Blume–Emery–Griffiths model on the simple cubic lattice, with J₁, J₂, J₄, K₁, h and D

The infinite simple cubic lattice consists of the integer points (x, y, z), with metric R² = x² + y² + z². Each site has a spin S = 0 or ±1, and H = Σ J SᵢSⱼ + Σ K Sᵢ²Sⱼ² + Σ D Sᵢ² − Σ h Sᵢ, counting each pair once, with couplings labelled by symmetry class.

class | R² | example | pairs per site
1 | 1 | (0,0,0) to (1,0,0) | 3
2 | 2 | (0,0,0) to (1,1,0) | 6
4 | 4 | (0,0,0) to (2,0,0) | 3

Bound the ground-state energy per site, E₀, for (J₁, J₂, J₄, K₁, h, D) = (3, 1, −1, 2, 33, −2), (−3, 1, 2, 1, 5, 2), (3, 1, 1, −3, 26, 13), (6, 5, 4, 2, 25, 21), (8, 4, 2, −8, 27, 2), (12, 2, 7, 4, 155, −2) and (12, 1, 5, −12, 113, 15).

With spatial averages M = ⟨S⟩, Q = ⟨S²⟩, C = ⟨SᵢSⱼ⟩ and X = ⟨Sᵢ²Sⱼ²⟩, the energy per site is E = 3J₁C₁ + 6J₂C₂ + 3J₄C₄ + 3K₁X₁ − hM + DQ. An inequality that holds in every state of a small cluster can be averaged over all the cluster's symmetry images. That makes it a linear constraint on these moments in any configuration, periodic or not. Below, a, b, c, … are the values on a cluster's sites, in order, and brackets give the classes of their pairs. Each step adds a constraint that the last optimum violates, and minimizes E again. The steps were picked from a wider search, with the final certificate known.

For (3, 1, −1, 2, 33, −2), E = −33M − 2Q + 9C₁ + 6C₂ − 3C₄ + 6X₁. Term by term, E ≥ −53 at the moments (M, Q, C₁, C₂, C₄, X₁) = (1, 1, −1, −1, 1, 0).
On the pair a (0,0,0), b (1,0,0) [in class 1], the integer N = a+b has ⟨N⟩ = 2M and ⟨N²⟩ = 2Q + 2C₁, so (N−1)(N−2) ≥ 0 gives L₁ = 1 − 3M + Q + C₁ ≥ 0. It was −2 at the last optimum; now linear programming gives E ≥ −35 at (1, 1, 1, −1, 1, 0).
On (0,0,0), (1,1,0) [in class 2], (a+b)(a+b−1) ≥ 0 gives L₂ = −M + Q + C₂ ≥ 0. It was −1; now E ≥ −29 at (1, 1, 1, 0, 1, 0).
On the sites of L₁, −a² − b² + a²b² ≥ −1 in all 3² states, so L₃ = 1 − 2Q + X₁ ≥ 0. It was −1; now E ≥ −23 at (1, 1, 1, 0, 1, 1).
On the sites of L₂, −a − b + ab ≥ −1 in all 3² states, so L₄ = 1 − 2M + C₂ ≥ 0. It was −1; now E ≥ −87/4 at (1/4, 3/4, −1, −1/2, 1, 1/2).
On the sites of L₁, (a+b)(a+b−1) ≥ 0 gives L₅ = −M + Q + C₁ ≥ 0. It was −1/2; now E ≥ −41/2 at (1/2, 1/2, 0, 0, 1, 0).
On (0,0,0), (2,0,0) [in class 4], (a−b)(a−b−1) ≥ 0 gives L₆ = Q − C₄ ≥ 0. It was −1/2; now E ≥ −20 at (1/2, 1, −1/2, 0, 1, 1).
On the sites of L₁, −a − b + a² + b² + ab − a²b² ≥ 0 in all 3² states, so L₇ = −2M + 2Q + C₁ − X₁ ≥ 0. It was −1/2; now E ≥ −19 at (1/2, 1/2, 0, 0, 1/2, 0).
On the equilateral triangle a (1,0,0), b (0,1,0), c (0,0,1) [all pairs in class 2], (a+b+c−1)(a+b+c−2) ≥ 0 gives L₈ = 2 − 9M + 3Q + 6C₂ ≥ 0. It was −1; now E ≥ −55/3 at (2/3, 2/3, 1/3, 1/3, 2/3, 1/3).
On the regular tetrahedron a (0,0,0), b (1,1,0), c (1,0,1), d (0,1,1) [all pairs in class 2], N = a+b+c+d has ⟨N⟩ = 4M and ⟨N²⟩ = 4Q + 12C₂, so (N−2)(N−3) ≥ 0 gives L₉ = 3 − 10M + 2Q + 6C₂ ≥ 0. It was −1/3; now E ≥ −18 at (3/4, 3/4, 1/2, 1/2, 3/4, 1/2).
The certificate is E + 18 = 5L₁ + 10L₃ + 3L₆ + 4L₇ + L₉, in which no term is negative. From above, a search of periodic cells suggests S = 0 at (0,0,0); otherwise S = +1, with periods (1,1,1), (1,−1,1), (−1,1,1) (4-site cell). Per cell SᵢSⱼ sums to 6 over 12, 12 over 24 and 9 over 12 pairs, which matches the optimum, so E₀ = −18.
Relative to the ordering energy (a uniformly random configuration’s energy minus this one’s), 4/3 + 18 = 58/3, the gap went 181%, 88%, 57%, 26%, 19%, 13%, 10%, 5.2%, 1.7%, 0, and dropping one constraint reopens it to 13% (L₁), 41% (L₃), 7.8% (L₆), 10% (L₇) or 1.7% (L₉). For general couplings the multipliers are (3J₄ + 6K₁ + h + D − 6J₁ − 12J₂)/2 on L₁, (12J₁ + 12J₂ − 3J₄ − h − D)/2 on L₃, (3h − 18J₁ − 24J₂ − 9J₄ − 18K₁ − 3D)/2 on L₄, −3J₄ on L₆, (12J₁ + 12J₂ − 3J₄ − 6K₁ − h − D)/2 on L₇ and (6J₁ + 12J₂ + 3J₄ + 6K₁ − h + D)/4 on L₉. Varying h alone, the proof holds for 33 ≤ h ≤ 37. Above 37 the structure is beaten by S = +1 everywhere, with moments (1, 1, 1, 1, 1, 1).

For (−3, 1, 2, 1, 5, 2), E = −5M + 2Q − 9C₁ + 6C₂ + 6C₄ + 3X₁. With L₁ to L₉, E ≥ −35/2 at (−1/2, 1/2, 1, −1, −1, 0).
On the sites of L₁, −ab + a²b² ≥ 0 in all 3² states, so L₁₀ = −C₁ + X₁ ≥ 0. It was −1; now E ≥ −31/2 at (−1/6, 5/6, 1, −1, −1, 1).
On (0,0,0), (1,0,0), (2,0,0) [ab, bc in class 1; ac in 4], (a−b+c)(a−b+c−1) ≥ 0 gives L₁₁ = −M + 3Q − 4C₁ + 2C₄ ≥ 0. It was −10/3; now E ≥ −9 at (−1/6, 5/6, 1/6, −1, −1, 2/3).
On the centred square a (0,−1,0), b (−1,0,0), c (0,0,0), d (1,0,0), e (0,1,0) [ac, bc, cd, ce in 1; ab, ad, be, de in 2; ae, bd in 4], N = a+b−c+d+e has ⟨N⟩ = 3M and ⟨N²⟩ = 5Q − 8C₁ + 8C₂ + 4C₄, so N(N−1) ≥ 0 gives L₁₂ = −3M + 5Q − 8C₁ + 8C₂ + 4C₄ ≥ 0. It was −26/3; now E ≥ −25/6 at (5/12, 7/12, −1/6, 1/8, −1, 1/6).
On the sites of L₆, (a+b)(a+b−1) ≥ 0 gives L₁₃ = −M + Q + C₄ ≥ 0. It was −5/6; now E ≥ −91/31 at (16/31, 20/31, 9/31, 9/62, −4/31, 9/31).
On the sites of L₁₁, −2a + b − 2c − b² − ab + 2ac − bc + a²b² + b²c² ≥ −2 in all 3³ states, so L₁₄ = 2 − 3M − Q − 2C₁ + 2C₄ + 2X₁ ≥ 0. It was −14/31; now E ≥ −14/5 at (1/5, 3/5, 1/5, 1/10, −2/5, 1/5).
The certificate is E + 14/5 = (11/5)L₃ + (1/5)L₁₀ + (11/20)L₁₁ + (3/4)L₁₂ + (13/10)L₁₃ + (3/10)L₁₄. Take S = −1 where x + y − z ≡ 0 mod 5; S = +1 for 2, 3; otherwise S = 0 (5-site cell). Per cell SᵢSⱼ sums to 3 over 15, 3 over 30 and −6 over 15 pairs, which matches the optimum, so E₀ = −14/5.
Relative to the ordering energy, 8/3 + 14/5 = 82/15, the gap went 269%, 232%, 113%, 25%, 2.5%, 0, and dropping one constraint reopens it to 19% (L₃), 0.61% (L₁₀), 19% (L₁₁), 113% (L₁₂), 9.1% (L₁₃) or 2.5% (L₁₄). The simpler choice of S = −1 where x + y − z ≡ 0 mod 4; S = +1 for 2; otherwise S = 0 (4-site cell) has moments (0, 1/2, 0, 0, −1/2, 0), so the certificate's nonzero terms are L₁₁ = 1/2, L₁₂ = 1/2 and L₁₄ = 1/2, and it lies (11/20)·(1/2) + (3/4)·(1/2) + (3/10)·(1/2) = 4/5 above the lower bound.

For (3, 1, 1, −3, 26, 13), E = −26M + 13Q + 9C₁ + 6C₂ + 3C₄ − 9X₁. With L₁ to L₁₄, E ≥ −13 at (0, 1, −1, −5/6, −1, 1).
On the centred square a (0,−1,0), b (−1,0,0), c (0,0,0), d (1,0,0), e (0,1,0), add these lines, whose means follow the arrows:
  −4(a + b + c + d + e) → −20M
  4c² + a² + b² + d² + e² → 8Q
  2(ac + bc + cd + ce) → 8C₁
  2(ab + ad + be + de) → 8C₂
  2(ae + bd) → 4C₄
  −(a²c² + b²c² + c²d² + c²e²) → −4X₁
Over 3⁵ states the least sum is −4, so L₁₅ = 1 − 5M + 2Q + 2C₁ + 2C₂ + C₄ − X₁ ≥ 0. It was −8/3; now E ≥ −110/13 at (9/13, 1, 5/13, 5/13, −1/13, 1).
On the sites of L₆, (a+b−1)(a+b−2) ≥ 0 gives L₁₆ = 1 − 3M + Q + C₄ ≥ 0. It was −2/13; now E ≥ −25/3 at (2/3, 1, 1/3, 1/3, 0, 1).
On the sites of L₆, −a − b + ab ≥ −1 in all 3² states, so L₁₇ = 1 − 2M + C₄ ≥ 0. It was −1/3; now E ≥ −8 at (3/5, 1, 1/5, 1/5, 1/5, 1).
On a (0,−1,0), b (−1,0,0), c (0,0,0), d (1,0,0), e (0,1,0), f (0,0,1), add:
  −6(a + b + c + d + e + f) → −36M
  5c² + a² + b² + d² + e² + f² → 10Q
  2(ac + bc + cd + ce + cf) → 10C₁
  2(ab + ad + af + be + bf + de + df + ef) → 16C₂
  2(ae + bd) → 4C₄
  −(a²c² + b²c² + c²d² + c²e² + c²f²) → −5X₁
Over 3⁶ states the least sum is −9, so L₁₈ = 9 − 36M + 10Q + 10C₁ + 16C₂ + 4C₄ − 5X₁ ≥ 0. It was −8/5; now E ≥ −15/2 at (1/2, 1, 0, 1/4, 0, 1).
The certificate is E + 15/2 = (39/8)L₇ + (1/2)L₁₅ + (5/4)L₁₇ + (5/16)L₁₈ + (7/8)(1 − Q) + (33/16)(1 − X₁). Take S = −1 at (0,0,0), (2,1,0), (1,2,0), (1,0,1), (3,1,1), (0,2,1), (1,1,2), (0,1,3); otherwise S = +1, with periods (2,2,2), (2,−2,2), (−2,2,2) (32-site cell). Per cell SᵢSⱼ sums to 0 over 96, 48 over 192 and 0 over 96 pairs, which matches the optimum, so E₀ = −15/2.
Relative to the ordering energy, 14/3 + 15/2 = 73/6, the gap went 45%, 7.9%, 6.8%, 4.1%, 0, and dropping one constraint reopens it to 36% (L₇), 4.1% (L₁₅), 4.1% (L₁₇) or 4.1% (L₁₈). As C₄ = −(3/4)L₇ + L₁₅ + (1/2)L₁₇ − (1/8)L₁₈ − (3/4)(1 − Q) + (3/8)(1 − X₁), any configuration within ε of E₀ has −(6/7)ε ≤ C₄ ≤ 2ε.

For (6, 5, 4, 2, 25, 21), E = −25M + 21Q + 18C₁ + 30C₂ + 12C₄ + 6X₁. With L₁ to L₁₈, E ≥ −249/7 at (−9/14, 5/14, −1, −1, −13/14, 0).
On the sites of L₁, ab + a²b² ≥ 0 in all 3² states, so L₁₉ = C₁ + X₁ ≥ 0. It was −1; now E ≥ −187/7 at (−13/14, 1/14, −1, −1, −11/14, 1).
On (0,0,0), (2,0,0), (1,1,0) [ac, bc in 2; ab in 4], (a+b+c)(a+b+c−1) ≥ 0 gives L₂₀ = −3M + 3Q + 4C₂ + 2C₄ ≥ 0. It was −18/7; now E ≥ −13 at (−1/2, 1/2, −1, −1, 1/2, 1).
On the square a (0,0,0), b (1,0,0), c (0,1,0), d (1,1,0) [ab, ac, bd, cd in 1; ad, bc in 2], N = a+b+c+d has ⟨N⟩ = 4M and ⟨N²⟩ = 4Q + 8C₁ + 4C₂, so N(N−1) ≥ 0 gives L₂₁ = −M + Q + 2C₁ + C₂ ≥ 0. It was −2; now E ≥ −56/29 at (8/29, 16/29, −3/29, −2/29, −8/29, 3/29).
On the centred octahedron a (0,0,−1), b (0,−1,0), c (−1,0,0), d (0,0,0), e (1,0,0), f (0,1,0), g (0,0,1) [ad, bd, cd, de, df, dg in 1; ab, ac, ae, af, bc, be, bg, cf, cg, ef, eg, fg in 2; ag, bf, ce in 4], N = a+b+c+2d+e+f+g has ⟨N⟩ = 8M and ⟨N²⟩ = 10Q + 24C₁ + 24C₂ + 6C₄, so (N−1)(N−2) ≥ 0 gives L₂₂ = 1 − 12M + 5Q + 12C₁ + 12C₂ + 3C₄ ≥ 0. It was −71/29; now E ≥ −4/7 at (1/7, 1/7, 0, 0, 0, 0).
The certificate is E + 4/7 = (4/21)L₁₀ + (2/21)L₁₃ + (122/21)L₁₉ + (107/21)L₂₀ + (58/21)L₂₁ + (4/7)L₂₂. Take S = +1 where 3x + y + 2z ≡ 0 mod 7; otherwise S = 0 (7-site cell). Per cell SᵢSⱼ sums to 0 over 21, 0 over 42 and 0 over 21 pairs, which matches the optimum, so E₀ = −4/7.
Relative to the ordering energy, 50/3 + 4/7 = 362/21, the gap went 203%, 152%, 72%, 7.9%, 0, and dropping one constraint reopens it to 14% (L₁₉), 5.4% (L₂₀), 5.4% (L₂₁) or 7.9% (L₂₂). Dropping just L₁₀ or L₁₃ costs nothing. As C₂ = −(1/3)L₁₀ − (2/3)L₁₃ + (1/3)L₁₉ + (1/3)L₂₀ − (1/3)L₂₁, any configuration within ε of E₀ has −7ε ≤ C₂ ≤ (7/107)ε.

For (8, 4, 2, −8, 27, 2), E = −27M + 2Q + 24C₁ + 24C₂ + 6C₄ − 24X₁. With L₁ to L₂₂, E ≥ −281/8 at (3/8, 1, −1/4, −1/8, 1, 1).
On the sites of L₂₂, N = a+b+c+2d+e+f+g has ⟨N⟩ = 8M and ⟨N²⟩ = 10Q + 24C₁ + 24C₂ + 6C₄, so (N−2)(N−3) ≥ 0 gives L₂₃ = 3 − 20M + 5Q + 12C₁ + 12C₂ + 3C₄ ≥ 0. It was −1; now E ≥ −139/4 at (1/4, 1, −1/2, 1/4, 0, 1).
The certificate is E + 139/4 = (13/8)L₂₂ + (3/8)L₂₃ + 8(1 − Q) + 24(1 − X₁). Take S = −1 at (0,0,0), (2,1,0), (1,2,0), (2,0,1), (0,1,1), (1,0,2); otherwise S = +1, with periods (1,1,1), (−1,3,−1), (−1,−1,3) (16-site cell). Per cell SᵢSⱼ sums to −12 over 48, 0 over 96 and 0 over 48 pairs, and the moments are (1/4, 1, −1/4, 0, 0, 1), so E₀ = −139/4.
Relative to the ordering energy, −28/3 + 139/4 = 305/12, the gap went 1.5%, 0, and dropping one constraint reopens it to 26% (L₂₂) or 1.5% (L₂₃). The simpler choice of S = −1 where x + 2y − z ≡ 0, 2 mod 5; otherwise S = +1 (5-site cell) has moments (1/5, 1, −1/3, 1/15, −1/15, 1), so the certificate's nonzero terms are L₂₂ = 1/5 and L₂₃ = 3/5, and it lies (13/8)·(1/5) + (3/8)·(3/5) = 11/20 above the lower bound.

For (12, 2, 7, 4, 155, −2), E = −155M − 2Q + 36C₁ + 12C₂ + 21C₄ + 12X₁. With L₁ to L₂₃, E ≥ −309/4 at (3/4, 3/4, 1/2, 1/2, 1/2, 1/2).
On the sites of L₂₂, N = a+b+c+d+e+f+g has ⟨N⟩ = 7M and ⟨N²⟩ = 7Q + 12C₁ + 24C₂ + 6C₄, so (N−5)(N−6) ≥ 0 gives L₂₄ = 30 − 77M + 7Q + 12C₁ + 24C₂ + 6C₄ ≥ 0. It was −3/2; now E ≥ −537/7 at (6/7, 6/7, 5/7, 5/7, 5/7, 5/7).
The certificate is E + 537/7 = (39/2)L₁ + (339/14)L₃ + (24/7)L₄ + (171/14)L₇ + (132/7)L₁₇ + (5/14)L₂₄. Take S = 0 where 3x + y + 2z ≡ 0 mod 7; otherwise S = +1 (7-site cell). Per cell SᵢSⱼ sums to 15 over 21, 30 over 42 and 15 over 21 pairs, which matches the optimum, so E₀ = −537/7.
Relative to the ordering energy, 4 + 537/7 = 565/7, the gap went 0.66%, 0, and dropping one constraint reopens it to 18% (L₃), 0.35% (L₄), 4.0% (L₇) or 0.66% (L₂₄). Dropping just L₁ or L₁₇ costs nothing. The simpler choice of S = +1 everywhere has moments (1, 1, 1, 1, 1, 1), so the certificate's nonzero term is L₂₄ = 2, and it lies (5/14)·2 = 5/7 above the lower bound.

For (12, 1, 5, −12, 113, 15), E = −113M + 15Q + 36C₁ + 6C₂ + 15C₄ − 36X₁. With L₁ to L₂₄, E ≥ −541/7 at (5/7, 1, 3/7, 3/7, 3/7, 1).
The certificate is E + 541/7 = (18/7)L₄ + (240/7)L₇ + (99/7)L₁₇ + (1/7)L₂₄ + (382/7)(1 − Q) + (12/7)(1 − X₁). Take S = −1 where 3x + y + 2z ≡ 0 mod 7; otherwise S = +1 (7-site cell). Per cell SᵢSⱼ sums to 9 over 21, 18 over 42 and 9 over 21 pairs, which matches the optimum, so E₀ = −541/7.
Relative to the ordering energy, −6 + 541/7 = 499/7, dropping one constraint reopens the gap to 0.30% (L₄), 19% (L₇), 6.9% (L₁₇) or 0.067% (L₂₄). The simpler choice of S = +1 everywhere has moments (1, 1, 1, 1, 1, 1), so the certificate's nonzero term is L₂₄ = 2, and it lies (1/7)·2 = 2/7 above the lower bound.

The searches whose results were kept took 0.5 s.